Bounds on the charge gap of a C₁₂H₁₀ non-Kekulé diradical with one square and one hexagon in the Pariser–Parr–Pople model

The molecule is C₁₂H₁₀, with the SMILES [CH2]C1=CC(c2ccc([CH2])cc2)=C1. Its 12 carbons, numbered in that order, have one π orbital each, and the 13 bonds are 1–2–…–9, 10–11, 2–12, 4–12, 5–11 and 8–10. The Hamiltonian is H = −t Σ hᵢⱼ + U Σ nᵢ↑nᵢ↓ + Σ Vᵢⱼ(nᵢ − 1)(nⱼ − 1), where hᵢⱼ = Σσ (c†ᵢσ cⱼσ + h.c.) hops along a bond. Here t = 2.4 eV and U = 11.26 eV. The geometry is idealized as flat, with bonds of 1.4 Å, regular rings and radial bonds from the rings; 3–4–5–11 is trans. The last sum has each pair of atoms once. At r Å apart, Vᵢⱼ is Ohno's form U/√(1 + (Ur/14.4)²) rounded to 0.01 eV, which at the shortest distances gives 7.59 eV at 1.40 Å, 6.11 eV at 1.98 Å and 5.25 eV at 2.425 Å.

E(N) is the lowest energy of this finite lattice model with N π electrons and any spin. We bound Δ = E(13) + E(11) − 2E(12), the model's ionization energy less its electron affinity.

Bounds are rounded outwards (lower ones down, upper ones up). Differences and percentages come from the printed numbers.

The Hückel levels are ±5.6861, ±4.8492, ±3.3235, ±2.4000, ±1.4928 and 0 (twice) eV, so 12 free electrons leave an open shell, with two in the two orbitals at 0 eV. The interaction alone is least for occupations such as 111111111110, 111111111111 and 211111111111, with 11, 12 and 13 electrons. The graph is bipartite, so particle–hole symmetry gives E(13) = E(11) + 11.26 eV.

energy | N = 11 | N = 12 | N = 13 | second difference
free electrons | −35.5032 | −35.5032 | −35.5032 | 0.0000
least interaction energy | 0 | 0 | 11.26 | 11.26
best determinant found (upper bounds) | −26.629 | −24.248 | −15.369 | 6.498
Lanczos vector (upper bounds) | −28.116 | −25.594 | −16.856 | 6.216

The Lanczos vectors have spins 1/2, 1 and 1/2. To prove Δ > 0, lower bounds on E(11) and E(13) must add up to more than 2×(−25.594) = −51.188 eV. For each N we minimize ⟨H⟩ over moments for which ⟨A†B⟩ is a positive semidefinite matrix and ⟨A†(Σnᵢ − N)⟩ = 0, averaging over the symmetry (3↔12, 6↔11, 7↔10), and verify the dual solution in interval arithmetic. For N = 11 and 13 every multiplet has a member with total Sᶻ = ½, so that is fixed too. Rung 0 draws A and B from 1, cᵢσ, nᵢ, nᵢ↑nᵢ↓, cᵢ↑cᵢ↓ and the spins Sᵢ, and each later rung adds a family, all together with adjoints, spin-rotated images and i ↔ j.

rung | added | most moments | seconds | E(11) ≥ | E(12) ≥ | E(13) ≥ | Δ ≥ | Δ ≤
0 | – | 564 | 0.7 | −37.320 | −35.504 | −26.060 | −12.192 | 26.036
1 | nᵢ↓cᵢ↑ on the 12 atoms | 810 | 1.4 | −33.521 | −30.741 | −22.261 | −4.594 | 16.510
2 | c†ᵢσ cⱼσ′ and cᵢσ cⱼσ′ on the 13 bonds | 2162 | 16 | −30.684 | −28.054 | −19.424 | 1.080 | 11.136
3 | Sᶻᵢcⱼ↑ + S⁻ᵢcⱼ↓ on the 13 bonds | 2992 | 28 | −29.941 | −27.136 | −18.681 | 2.566 | 9.300
4 | nᵢcⱼ↑ on the 13 bonds | 4357 | 80 | −29.477 | −26.666 | −18.217 | 3.494 | 8.360

Rung 2 is the first to prove Δ > 0. By the last, 12 electrons are favoured over both 11 and 13 for every chemical potential between −25.594 + 29.477 = 3.883 and −18.217 + 25.594 = 7.377 eV. The last brackets on the three energies are 1.361, 1.072 and 1.361 eV wide, which makes that on Δ 4.866 eV wide, or 78% of the trial states' |Δ|.

Rung 3 gives these bounds when it is told less about the sector.

rung 3 with | E(11) ≥ | E(12) ≥ | E(13) ≥ | Δ ≥ | Δ ≤
no condition on Sᶻ | −30.101 | −27.136 | −18.841 | 2.246 | 9.300
only ⟨Σnᵢ⟩ = N | −30.102 | −27.136 | −18.842 | 2.244 | 9.300

These are some of the last rung's uncertified moments, with the symmetry-averaged trial states' in brackets.

moment | N = 11 | N = 12 | N = 13
⟨n₁⟩ | 0.810 (0.806) | 1.000 (1.000) | 1.190 (1.194)
⟨n₂⟩ | 0.998 (1.018) | 1.000 (1.000) | 1.002 (0.982)
⟨n₃⟩ | 0.890 (0.930) | 1.000 (1.000) | 1.110 (1.070)
⟨n₄⟩ | 0.972 (1.021) | 1.000 (1.000) | 1.028 (0.979)
⟨n₅⟩ | 0.927 (0.831) | 1.000 (1.000) | 1.073 (1.169)
⟨n₆⟩ | 0.961 (0.985) | 1.000 (1.000) | 1.040 (1.015)
⟨n₇⟩ | 0.912 (0.887) | 1.000 (1.000) | 1.088 (1.113)
Σ⟨nᵢ↑nᵢ↓⟩ | 1.672 (1.839) | 2.000 (2.065) | 2.672 (2.839)

For the plain Hubbard model on the same graph, in units of t, rung 2 gives:

model | E(11) | E(12) | E(13) | Δ ≥ | trial Δ | Δ ≤
Hubbard, U = 1t | [−12.810, −12.566] | [−12.554, −12.215] | [−11.810, −11.566] | −0.190 | 0.298 | 0.976
Hubbard, U = 2t | [−11.419, −10.759] | [−10.781, −10.064] | [−9.419, −8.759] | −0.710 | 0.610 | 2.044
Hubbard, U = 4t | [−9.531, −8.224] | [−8.237, −6.974] | [−5.531, −4.224] | −1.114 | 1.500 | 4.026